Bounds on the lowest ²Σ⁺ and ⁴Σ⁺ levels of Li₃H⁷⁺ (line with spacings R, 2R and R, R = 1 bohr)

Three electrons move in the continuum around fixed nuclei: Li(1), Li(2), H and Li(3) lie on a line in that order, with spacings R, 2R and R, where R = 1. In atomic units Ĥ = h₁ + h₂ + h₃ + 1/r₁₂ + 1/r₁₃ + 1/r₂₃, with h = −∇²/2 − 3/r_Li(1) − 3/r_Li(2) − 1/r_H − 3/r_Li(3). Energies omit the nuclear repulsion, 3/1 + 9/1 + 3/2 + 3/3 + 9/3 + 9/4 = 19.75. The point group is C∞v, of whose rotations about the z axis only multiples of 45° are used to sort the states. In each of the sectors ²Σ⁺ (totally symmetric) and ⁴Σ⁺, the levels are E₀ ≤ E₁ ≤ …, with each multiplet counted once. Enclose E₀.

Bounds are rounded outwards (lower ones and ρ down, upper ones up). Percentage gaps come from the printed numbers.

The simplest bound unites the centres. With the hydrogen-like g_A = −∇²/2 − 10/r_A, h = (3/10)g_Li(1) + (3/10)g_Li(2) + (1/10)g_H + (3/10)g_Li(3), so dropping the repulsion and filling each g's shells gives at least −112.5 for doublets (1s² 2s) and −75 for quartets (1s 2s 2p). The states of h below −2.38 are counted by the eigenvalues above 1 of its Birman–Schwinger kernel. Expanding that in 2024 Sturmians, with a bound on the rest, shows that eigenvalue number 24 is at most 0.993, so there are only 23: 9×σ + 5×π + 2×δ. Gaussian orbitals |i⟩ approximate those, and 4×σ + 3×π more allow for correlation. Bounds on their residuals prove h ≥ Σ eᵢ|i⟩⟨i| − 2.38(1 − P), where P projects on all 33. These are the main ones used below, with their radius about the centre of charge, their mean inverse distance from each kind of centre (which shows where they sit) and their e:

orbital | √⟨r²⟩ | ⟨1/r_Li(1)⟩ | ⟨1/r_Li(2)⟩ | ⟨1/r_H⟩ | ⟨1/r_Li(3)⟩ | e
1σ | 1.36 | 1.85 | 2.32 | 0.43 | 0.30 | −9.511
2σ | 1.57 | 2.33 | 1.91 | 0.42 | 0.29 | −7.625
3σ | 2.18 | 0.26 | 0.35 | 1.10 | 2.93 | −7.352
4σ | 1.40 | 0.44 | 0.71 | 1.28 | 0.83 | −4.918
1π | 1.6 | 0.93 | 1.03 | 0.42 | 0.30 | −4.758
5σ | 1.9 | 0.68 | 0.81 | 0.68 | 0.49 | −3.982
1δ | 2.1 | 0.53 | 0.60 | 0.41 | 0.31 | −3.044

Without repulsion a configuration has its bare energy, the sum of its e. Bazley's projection restores part of the repulsion: by Cauchy–Schwarz, 1/r₁₂ is at least the operator that is (Q r₁₂ Q)⁻¹ on a set Q of orbital pairs and 0 elsewhere. One use of it is to split Ĥ into pairs, as half the sum of hᵢ + hⱼ + 2/rᵢⱼ. Each term is then above −16.255 (³Σ⁺) as a triplet and −16.353 (¹Σ⁺) as a singlet. That gives (3/4)(−16.255 − 16.353) ≥ −24.456 for doublets, which have on average 3/2 pairs of each kind, and (3/2)(−16.255) ≥ −24.383 for quartets, whose three pairs are all triplets. With the three projected repulsions kept together, a state with an electron outside P is only known to lie above the other two electrons' bound plus that electron's −2.38. That is a ceiling on the bounds, at −17.616 − 2.38 = −19.996 for doublets and −16.558 − 2.38 = −18.938 for quartets. With all pairs in Q, the sectors with the lowest bounds are:

sector | lowest configuration | bare | configurations | E₀ ≥
²Σ⁺ | (1σ)² 2σ | −9.511 − 9.511 − 7.625 = −26.647 | 1740 | −24.362
²Π | (1σ)² 1π | −9.511 − 9.511 − 4.758 = −23.780 | 2344 | −20.789
²Δ | (1σ)² 1δ | −9.511 − 9.511 − 3.044 = −22.066 | 1436 | ceiling
⁴Σ⁺ | 1σ 2σ 3σ | −9.511 − 7.625 − 7.352 = −24.488 | 719 | −22.952
⁴Π | 1σ 2σ 1π | −9.511 − 7.625 − 4.758 = −21.894 | 1088 | −20.182
⁴Δ | 1σ 2σ 1δ | −9.511 − 7.625 − 3.044 = −20.180 | 650 | ceiling
⁴Σ⁻ | 1σ (1π)² | −9.511 − 4.758 − 4.758 = −19.027 | 563 | ceiling

The next bare energies in ²Σ⁺ are (1σ)² 3σ at −26.374, 1σ (2σ)² at −24.761 and 1σ 2σ 3σ at −24.488. The next bare energies in ⁴Σ⁺ are 1σ 2σ 4σ at −22.054, 1σ 3σ 4σ at −21.781 and 1σ 2σ 5σ at −21.118. With Q limited to pairs of the lowest orbitals (45 s in all), the ceiling and the first two levels' bounds are:

orbitals | ²Σ⁺ ceiling | E₀ ≥ | E₁ ≥ | ⁴Σ⁺ ceiling | E₀ ≥ | E₁ ≥
2 | −20.129 | −25.102 | −24.216 | −19.244 | −23.635 | −21.783
3 | −20.129 | −24.501 | −23.337 | −18.942 | −23.040 | −21.481
4 | −20.121 | −24.489 | −23.319 | −18.940 | −23.028 | −20.543
7 | −20.088 | −24.457 | −23.277 | −18.939 | −23.019 | −20.410
11 | −20.081 | −24.448 | −23.231 | −18.939 | −22.999 | −20.363
23 | −20.074 | −24.440 | −23.208 | −18.939 | −22.996 | −20.353
27 | −20.032 | −24.398 | −23.127 | −18.938 | −22.968 | −20.346
33 | −19.996 | −24.362 | −23.016 | −18.938 | −22.952 | −20.333

For a normalized ψ of K symmetrized correlated Gaussians, λ = ⟨Ĥ⟩ is an upper bound and r = (Ĥ − λ)ψ is the residual. If λ < ρ ≤ E₁, then (Ĥ − E₀)(Ĥ − ρ) ≥ 0, which gives Temple's E₀ ≥ λ − ‖r‖²/(ρ − λ). Even with half its kinetic energy, h is certified to stay above −17. So with T the electrons' kinetic energy and any s > 0, Ĥ + c ≥ (T + s)/2 for c = 51 + s/2. Dividing the product by Ĥ + c discounts the residual's short wavelengths, and gives the weighted bound E₀ ≥ λ − μ(ρ + c)/(ρ − λ) for a certified μ ≥ 2⟨r|(T + s)⁻¹|r⟩. Both norms are rounded up far enough to cover the rounding of λ.

²Σ⁺ has ρ = −23.016, s = 10 and c = 56:

K | λ | ‖r‖² | μ | Temple's bound | weighted bound | seconds
4 | −23.594 | 65.1 | 0.894 | −136.3 | −74.611 | 0.2
8 | −23.948 | 51.7 | 0.411 | −79.5 | −38.494 | 0.4
16 | −24.119 | 37.7 | 0.175 | −58.3 | −29.353 | 0.8
32 | −24.188 | 23.1 | 0.0531 | −43.9 | −25.683 | 1.9
64 | −24.209 | 12.8 | 0.0147 | −35.0 | −24.616 | 5.8
128 | −24.2145 | 6.23 | 0.00292 | −29.42 | −24.2949 | 26
256 | −24.2156 | 3.21 | 0.000618 | −26.90 | −24.2326 | 97

In the last row ρ − λ = 1.1996, so the weighted bound subtracts 0.000618·32.984/1.1996 ≤ 0.0170.

⁴Σ⁺ has ρ = −20.333, s = 10 and c = 56:

K | λ | ‖r‖² | μ | Temple's bound | weighted bound | seconds
4 | −22.390 | 72.9 | 0.749 | −57.9 | −35.378 | 0.1
8 | −22.661 | 51.4 | 0.291 | −44.8 | −27.120 | 0.2
16 | −22.788 | 35.3 | 0.124 | −37.2 | −24.590 | 0.6
32 | −22.845 | 23.8 | 0.0380 | −32.32 | −23.385 | 1.7
64 | −22.860 | 12.4 | 0.0104 | −27.77 | −23.007 | 5.3
128 | −22.8641 | 6.30 | 0.00212 | −25.36 | −22.8940 | 22
256 | −22.86489 | 3.08 | 0.000436 | −24.09 | −22.87104 | 87

In the last row ρ − λ = 2.53189, so the weighted bound subtracts 0.000436·35.667/2.53189 ≤ 0.00615.

Here are the lower bounds together. In brackets is each one's gap to the best upper bound, relative to the ionization energy (the ion's ground energy, from a separate trial function, less this level's upper bound: −17.509 + 24.215 = 6.706 for ²Σ⁺) and the mean electron repulsion (1.536 for ⁴Σ⁺).

method | ²Σ⁺ | ⁴Σ⁺
united centres | −112.5 (1316%) | −75 (3394%)
bare | −26.647 (36%) | −24.488 (106%)
pairs | −24.456 (3.6%) | −24.383 (99%)
Bazley, 33 orbitals | −24.362 (2.2%) | −22.952 (5.7%)
Temple | −26.90 (40%) | −24.09 (80%)
weighted | −24.2326 (0.25%) | −22.87104 (0.40%)
E₀ ∈ | [−24.2326, −24.2156] | [−22.87104, −22.86489]

⁴Σ⁺ − ²Σ⁺ is in [1.34456, 1.36771], and the first row whose bound on ⁴Σ⁺ proves that order is "Bazley, 33 orbitals". Adding 19.75 for the centres puts ²Σ⁺ above −4.483, at least 9.017 above separated ground-state Li²⁺ + Li²⁺ + Li²⁺ + H⁺ (−9/2 − 9/2 − 9/2 = −13.5). Adding 19.75 for the centres puts ⁴Σ⁺ above −3.122, at least 10.378 above separated ground-state Li²⁺ + Li²⁺ + Li²⁺ + H⁺. The lowest doublet is ²Σ⁺, as the same methods give ²Π ≥ −20.789 and at least −19.996 in every other sector. The lowest quartet is ⁴Σ⁺, as the same methods give ⁴Π ≥ −20.182 and at least −18.938 in every other sector. The last trial functions have these means, which are not bounds (Σ runs over the electrons or their pairs, and equivalent centres are averaged):

state | kinetic energy | r₁₂ | Σ1/rᵢⱼ | Σ1/r_Li(1) | Σ1/r_Li(2) | Σ1/r_H | Σ1/r_Li(3)
²Σ⁺ | 12.509 | 2.60 | 1.970 | 4.101 | 4.615 | 1.930 | 3.538
⁴Σ⁺ | 14.829 | 2.71 | 1.536 | 4.393 | 4.500 | 1.933 | 3.539